A donor in a parabolic well and a perpendicular magnetic field

The confinement has ω_z = 4, and B = 0.5 lies along z. In effective atomic units and without spin, H = ½(p + A)² + 8z² − 1/r, with A = (−0.25y, 0.25x, 0). Enclose E, the lowest level with L_z = m = −3 and even parity under z → −z, in the 3D continuum.

Bounds, including intermediate ones, are rounded outwards (lower ones down, upper ones up). Gaps and percentages come from the printed numbers.

In this sector H = H₀ − 1/r with H₀ = ½p² + 0.03125ρ² + 8z² − 0.75, where ρ² = x² + y². Its transverse frequency is 0.25. Its spectrum in the sector starts at E₀ = 4·0.25 + 0.5·4 − 0.75 = 2.25.

Dropping the harmonic terms leaves the Coulomb level n = 4, so E ≥ −1/32 − 0.75. By the diamagnetic inequality, 0.265(p + A)² − 1/r ≥ −0.5/0.53. The rest of H is at least 1.4886, so E ≥ 0.5452. The tangent 0.03125ρ² ≥ 0.6927 − 3.83875/ρ² turns |m| = 3 into 1.15 and n into 2.15, so dropping the well in z, E ≥ −0.1655. Giving 0.065p² to the attraction puts its level n = 4 at −0.03125/0.13. Then H₀ − 0.065p² starts at 3·√0.87 − 0.75 ≥ 2.0482. Together, E ≥ 1.8078. From above, the trial function r³ e^(−λr) with nℓ = 4f has ⟨H⟩ = 0.5λ² − 0.25λ − 0.75 + 20.625/λ², and λ = 2.6 gives E ≤ 5.0311.

To prove E ≥ ε, show that H − ε has no negative eigenvalue. For a share t of the kinetic energy, write H − ε = [t(p² + λ²)/2 − 1/r] + W. The bracket is diagonal in the Sturmians, which are Coulomb functions with the common exponent λ and ⟨1/r⟩ = 1. Its entries are tλn − 1, with n = radial nodes + ℓ + 1, so only the first few are negative. If W ≥ 0, then W ≥ WP(PWP)⁻¹PW for any projector P (Aronszajn), and with P on a few Sturmians that leaves a finite matrix. For one function φ, with w = ⟨s, Wφ⟩ on each Sturmian s, the determinant changes sign, so that one negative eigenvalue is lifted, if ⟨φ, Wφ⟩ + Σw²/(tλn − 1) < 0. Sturmians left out of a table have w = 0.

Take t = 0.07, λ = 3 and ε = 1.82. Then H₀ − 0.035p² starts at 3·√0.93 − 0.75 ≥ 2.1430. That is at least ε + tλ²/2 = 2.135, so W ≥ 0. For the single Sturmian φ with nℓ = 4f,
  Wφ = [11.16/r − 7.07 + 0.03125ρ² + 8z²]φ.
The table has each operator's element between s and φ at λ = 1. By scaling, w is their sum with the weights −7.07/3 ≈ −2.3567, 0.03125/3³ ≈ 0.0011574 and 8/3³ ≈ 0.29630, plus 11.16 for s = φ.
s (nℓ) | overlap | ρ² | z² | w | tλn − 1 | w²/(tλn − 1)
4f | 4 | 80 | 10 | 4.789 | −0.16 | −143.3
5f | −√2 | −60√2 | −15√2/2 | 0.09193 | 0.05 | 0.1690
6f | 0 | 40 | 5 | 1.528 | 0.26 | 8.980
6h | 0 | −8√5 | 8√5 | 5.280 | 0.26 | 107.2
7f | 0 | −4√30/3 | −√30/6 | −0.2789 | 0.47 | 0.1655
7h | 0 | 4√15/3 | −4√15/3 | −1.524 | 0.47 | 4.942
The last column and ⟨φ, Wφ⟩ = 4.789 add up to −17 < 0. That lifts the bracket's only negative entry, so E ≥ 1.82.

Now P takes all Sturmians with n ≤ N. The upper bound is Rayleigh–Ritz's in the same shells, with its own λ, and both are checked in interval arithmetic.
N | functions | λ | t | lower | upper | gap/binding | seconds, given λ
4 | 1 | 3 | 0.07 | 1.82 | 5.1 | 11 | 0.009
5 | 2 | 2.3 | 0.093 | 1.86 | 4.9 | 11 | 0.009
6 | 4 | 2 | 0.105 | 1.87 | 3.4 | 5.3 | 0.01
8 | 9 | 2.5 | 0.074 | 1.905 | 2.70 | 2.8 | 0.01
10 | 16 | 2.5 | 0.07 | 1.924 | 2.41 | 1.7 | 0.01
13 | 30 | 2.5 | 0.067 | 1.938 | 2.19 | 0.88 | 0.01
17 | 56 | 4 | 0.0311 | 1.952 | 2.034 | 0.29 | 0.02
23 | 110 | 5 | 0.0206 | 1.9609 | 1.9729 | 0.042 | 0.04
31 | 210 | 5 | 0.02048 | 1.96312 | 1.96376 | 0.0022 | 0.2
43 | 420 | 6 | 0.0147 | 1.963268 | 1.9633106 | 1.5e-4 | 1
54 | 676 | 8 | 0.008557 | 1.9633065 | 1.9633078 | 4.5e-6 | 4
The binding energy obeys 0.2866922 ≤ E₀ − E ≤ 0.2866935, and relative gaps use its lower end. The earlier lower bounds fall short of the best upper one by 957% (free atom), 495% (diamagnetic inequality), 743% (tangent), 54% (shared kinetic energy) and 50% (one-function projection). For a host like ZnO (mass 0.27, permittivity 8) the energy unit is 115 meV, so this level lies about 33.0 meV below E₀ at 134 T.

Keeping only the lowest angular momenta, at N = 31 and the same λ, with t searched afresh:
max ℓ | its weight in ψ at N = 54 (uncertified) | lower | upper
3 | 0.5301 | 1.75 | 4.8
5 | 0.2304 | 1.84 | 3.3
7 | 0.1207 | 1.885 | 2.67
9 | 0.0618 | 1.913 | 2.37
11 | 0.0305 | 1.933 | 2.19

The best Ritz function's moments (uncertified), with the first trial's in brackets, are ⟨1/r⟩ ≈ 0.299 (0.650), ⟨ρ²⟩ ≈ 13.8 (2.96) and ⟨z²⟩ ≈ 0.125 (0.370).

Other levels, bounded the same way:
sector | level | lower | upper | level − E ≥ | ≤
m = 0, even in z | 1 | 1.06810 | 1.06812 | −0.89521 | −0.89518
m = 0, odd in z | 1 | 5.41177 | 5.41178 | 3.44846 | 3.44848
m = −1, even in z | 1 | 1.74830 | 1.74831 | −0.21501 | −0.21499

Varying a factor on the confining frequencies:
factor | E₀ | binding at least | at most
0.3 | 0.85 | 0.28231 | 0.28233
0.7 | 1.65 | 0.28582 | 0.28584
1 | 2.25 | 0.28669 | 0.28670
1.4 | 3.05 | 0.28721 | 0.28745